Two qubits with YY coupling, and two modes with bond and transverse coupling

With Pauli matrices X, Y, Z and untruncated oscillators a and b, in units of a's quantum,
H = 0.5(Z₁ + Z₂) − 0.25Y₁Y₂ + a†a + 1.5b†b + 0.5Y₁Y₂(a + a†) + 0.5X₁(b + b†).
Bound the ground energy E from below, by sums of squares and by constraints on the ground state's moments.

Bounds are rounded outwards (lower ones down, upper ones up). Gaps and percentages come from the printed numbers, unless stated otherwise.

H is real and commutes with Z₁Z₂(−1)^(b†b). A Ritz state with up to 6 quanta gives E ≤ −1.22170414, which is S ≈ 0.191 below the uncoupled level at −1.031. Dropping the squares A†A with A = 0.5Y₁Y₂ + a and 1.5A†A with A = (1/3)X₁ + b leaves −5/12 + 0.5(Z₁ + Z₂) − 0.25Y₁Y₂, so E ≥ −1.4475, a gap of 1.2 S.

Any other squares A†A may be dropped too, if what remains acts on the qubits alone. Letting A combine a, a†, b, b† and qubit operators of the same symmetry gives −1.2403, closing 92% of that gap. Further terms in A, the best pair first, with the runners-up in brackets:
iZ₁Y₂b and iZ₁Y₂b†: −1.2281, 97% closed (in their place, the pair with iZ₁Y₂a would reach about −1.2281 and that with X₂b −1.2287).
Z₂a and Z₂a†: −1.2252, 98% closed (in their place, the pair with X₂b would reach about −1.2255 and that with Z₁a −1.2257).
X₂b and X₂b†: −1.22263, 99.6% closed (in their place, the pair with iY₂b would reach about −1.22375 and that with Z₁b −1.22379).

Pruned and rounded, such a certificate is H = R + Σ Qᵢⱼvᵢ†vⱼ, with Q positive semidefinite and given by its lower triangle:
v = (1, iX₁Y₂, iY₁X₂, Y₁Y₂, a, a†, Z₂a, iZ₁Y₂b, iZ₁Y₂b†),
Q = [0.041; −0.08, 0.196; −0.039, 0.095, 0.052; −0.125, 0.345, 0.155, 0.673; 0.043, 0.095, 0.045, 0.336, 0.949; −0.043, 0.095, 0.045, 0.164, 0, 0.05; 0, 0, 0, 0, 0, 0, 0.001; 0.031, −0.082, 0.042, −0.354, −0.038, −0.069, 0, 1.463; 0.031, −0.082, −0.042, −0.146, −0.069, −0.038, 0, 0, 0.037].
Expanding reproduces H's terms with oscillators, for example:
X₁b: 0.354 + 0.146 = 0.5
Y₁Y₂a: 0.336 + 0.164 = 0.5
a†a: 0.949 + 0.05 + 0.001 = 1
b†b: 1.463 + 0.037 = 1.5
a: 0.043 − 0.043 = 0
iY₁b: 0.082 − 0.082 = 0
iX₁Y₂a: −0.095 + 0.095 = 0
iY₁X₂a: −0.045 + 0.045 = 0
X₁Z₂b: −0.042 + 0.042 = 0
iZ₁Y₂b: 0.031 − 0.031 = 0
What remains is R = −1.049 − 0.19(Z₁ − Z₂) − 0.19Z₁Z₂, whose lowest eigenvalue gives E ≥ −1.239. This short version closes 92% of the first gap.

Allowing every A that is linear in the oscillators is the same as minimizing ⟨H⟩ over moments of degree 2 with all ⟨A†A⟩ ≥ 0, and gives −1.221796. An eigenstate also has ⟨[H, O]⟩ = 0, which that optimum violates. Of the most violated cases, these four gain most, with shares from unrounded bounds:
[H, X₁X₂b²] = −X₂b − 3X₁X₂b² + i(X₁Y₂b² + Y₁X₂b²) has the mean −0.0055. Imposed alone, it closes 4.1% of what is left.
[H, Z₁X₂b] = −0.5iY₁X₂ − 1.5Z₁X₂b + iZ₁Y₂b − i(Y₁X₂b² + Y₁X₂b†b) has the mean 0.0017. Imposed alone, it closes 1.1% of what is left.
[H, X₂b] = −0.5X₁X₂ − 1.5X₂b + iY₂b + 0.5iY₁Z₂b − i(Y₁Z₂ab + Y₁Z₂a†b) has the mean 0.0016. Imposed alone, it closes under 1% of what is left.
[H, iY₂ab] = −0.5iY₁b − 0.5iX₁Y₂a + X₂ab − 2.5iY₂ab has the mean 0.0018. Imposed alone, it closes under 1% of what is left.
A ground state has ⟨O†[H, O]⟩ ≥ 0 as well, since O cannot lower its energy. The cases that limit the fourth moments are
O = a²: ⟨Y₁Y₂a†²a + 2a†²a²⟩ ≤ 0.
O = ab: ⟨0.5X₁a†b†a + 0.5Y₁Y₂a†b†b + 2.5a†b†ab⟩ ≤ 0.
O = b²: ⟨X₁b†²b + 3b†²b²⟩ ≤ 0.

In the table O runs over the products whose commutator fits the degree, and ⟨Oᵢ†[H, Oⱼ]⟩ is a positive matrix.
constraints | moments | lower bound | gap/S | time
degree 2: squares | 65 | −1.221796 | 4.8e-4 | 20 ms
and [H, O] | 65 | −1.221740 | 1.9e-4 | 20 ms
and O†[H, O] | 65 | −1.221725 | 1.1e-4 | 50 ms
degree 4: squares alone | 291 | −1.221796 | 4.8e-4 | 0.2 s
and O†[H, O] for O = a², ab, b² | 291 | −1.22170449 | 1.8e-6 | 0.2 s
and [H, O] | 291 | −1.22170429 | 7.9e-7 | 0.2 s
and O†[H, O] | 291 | −1.22170418* | 2.1e-7 | 0.7 s
*Proved, but the solver was too inaccurate to tell whether these constraints give more.
Squares of degree 4 alone gain nothing, as their quartic terms cannot cancel. The solver's residuals are bounded with the ground state's ‖aᵏψ‖ ≤ 0.5ᵏ and ‖bᵏψ‖ ≤ (1/3)ᵏ, which follow from taking those powers for O. Maximizing ⟨H⟩ under the last row's constraints gives E ≤ −1.2217041 with no trial state.

With ⟨H⟩ held below the Ritz bound, the sixth row encloses these moments of the equal mixture of ground states:
moment | first row's optimum (uncertified) | proved
⟨Z₁⟩ | −0.837 | [−0.8369, −0.8368]
⟨Z₂⟩ | −0.906 | [−0.9066, −0.9065]
⟨Y₁Y₂⟩ | 0.289 | [0.2893, 0.2894]
⟨X₁b⟩ | −0.191 | [−0.1906, −0.1905]
⟨Y₁Y₂a⟩ | −0.196 | [−0.1956, −0.1955]
⟨a²⟩ | 0.098 | [0.0977, 0.0978]
⟨a†a⟩ | 0.050 | [0.0500, 0.0501]
⟨b†b⟩ | 0.039 | [0.0388, 0.0389]